Blume–Capel model on the centred square lattice, with J₁, J₂ and D

The infinite centred square lattice consists of the integer points (x, y), of type A where x + y is even and B where it is odd, with metric R² = x² + y². Each site has a spin S = 0 or ±1, and H = Σ J SᵢSⱼ + Σ D Sᵢ², counting each pair once, with couplings labelled by symmetry class.

class | R² | example | pairs per site
1 | 1 | (0,0) to (1,0), A–B | 2
2 | 2 | (0,0) to (1,1), A–A | 1

Bound the ground-state energy per site, E₀, for (J₁, J₂, D) = (4, 3, 4), (1, 1, 1) and (−2, 1, 1).

With spatial averages Q = ⟨S²⟩ and C = ⟨SᵢSⱼ⟩, the energy per site is E = 2J₁C₁ + J₂C₂ + (1/2)DQ_A + (1/2)DQ_B. An inequality that holds in every state of a small cluster can be averaged over all the cluster's symmetry images. That makes it a linear constraint on these moments in any configuration, periodic or not. Below, a, b, c, … are the values on a cluster's sites, in order, and brackets give the classes of their pairs. Each step adds a constraint that the last optimum violates, and minimizes E again. The steps were picked from a wider search, with the final certificate known.

For (4, 3, 4), E = 2Q_A + 2Q_B + 8C₁ + 3C₂. Term by term, E ≥ −11 at the moments (Q_A, Q_B, C₁, C₂) = (0, 0, −1, −1).
On the pair a (0,0), b (1,0) [types AB; in class 1], b² + ab ≥ 0 in all 3² states, so L₁ = Q_B + C₁ ≥ 0. It was −1 at the last optimum; now linear programming gives E ≥ −9 at (0, 1, −1, −1).
On the sites of L₁, a² + ab ≥ 0 in all 3² states, so L₂ = Q_A + C₁ ≥ 0. It was −1; now E ≥ −7 at (1, 1, −1, −1).
On the right triangle a (0,0), b (1,0), c (1,1) [types ABA; ab, bc in class 1; ac in 2], a² + 2b² + c² + 3ab + 2ac + 3bc ≥ 0 in all 3³ states, so L₃ = Q_A + Q_B + 3C₁ + C₂ ≥ 0. It was −2; now E ≥ −5/3 at (1, 1, −1/3, −1).
On the sites of L₃, ab + ac + bc ≥ −1 in all 3³ states, so L₄ = 1 + 2C₁ + C₂ ≥ 0. It was −2/3; now E ≥ −1 at (0, 1, 0, −1).
The certificate is E + 1 = 2L₃ + L₄, in which no term is negative. From above, a search of periodic cells suggests S = +1 on type A and S = −1 on type B. Per cell SᵢSⱼ sums to −4 over 4 and 2 over 2 pairs, and the moments are (1, 1, −1, 1), so E₀ = −1.
Relative to the ordering energy (a uniformly random configuration’s energy minus this one’s), 8/3 + 1 = 11/3, the gap went 273%, 218%, 164%, 18%, 0, and dropping one constraint reopens it to 55% (L₃) or 18% (L₄).

For (1, 1, 1), E = (1/2)Q_A + (1/2)Q_B + 2C₁ + C₂. With L₁ to L₄, E ≥ −1/2 at (0, 1, 0, −1).
The certificate is E + 1/2 = (1/2)L₃ + (1/4)L₄ + (1/4)(1 + C₂). Take S = −1 at (0,0); S = +1 at (1,1); otherwise S = 0, with periods (2,0), (0,2) (4-site √2×√2 cell). Per cell SᵢSⱼ sums to 0 over 8 and −4 over 4 pairs, and the moments are (1, 0, 0, −1), so E₀ = −1/2.
Relative to the ordering energy, 2/3 + 1/2 = 7/6, dropping one constraint reopens the gap to 43% (L₃) or 14% (L₄). The simpler choice of S = +1 on type A and S = −1 on type B has moments (1, 1, −1, 1), so the certificate's nonzero term is 1 + C₂ = 2, and it lies (1/4)·2 = 1/2 above the lower bound.

For (−2, 1, 1), E = (1/2)Q_A + (1/2)Q_B − 4C₁ + C₂. With L₁ to L₄, E ≥ −5 at (0, 0, 1, −1).
On the sites of L₁, b² − ab ≥ 0 in all 3² states, so L₅ = Q_B − C₁ ≥ 0. It was −1; now E ≥ −9/2 at (0, 1, 1, −1).
On the sites of L₁, a² − ab ≥ 0 in all 3² states, so L₆ = Q_A − C₁ ≥ 0. It was −1; now E ≥ −4 at (1, 1, 1, −1).
On the sites of L₃, −ab + ac − bc ≥ −1 in all 3³ states, so L₇ = 1 − 2C₁ + C₂ ≥ 0. It was −2; now E ≥ −2 at (1, 1, 1, 1).
The certificate is E + 2 = (1/2)L₅ + (1/2)L₆ + L₇ + (1 − C₁). Take S = +1 everywhere. Per cell SᵢSⱼ sums to 4 over 4 and 2 over 2 pairs, which matches the optimum, so E₀ = −2.
Relative to the ordering energy, 2/3 + 2 = 8/3, the gap went 113%, 94%, 75%, 0, and dropping one constraint reopens it to 19% (L₅), 19% (L₆) or 75% (L₇). For general couplings the multipliers are D/2 on L₅, D/2 on L₆, J₂ on L₇ and −2J₁ − 2J₂ − D on (1 − C₁). Varying D alone, the proof holds for 0 ≤ D ≤ 2.

The searches whose results were kept took 0.02 s, with candidate clusters and inequalities already listed.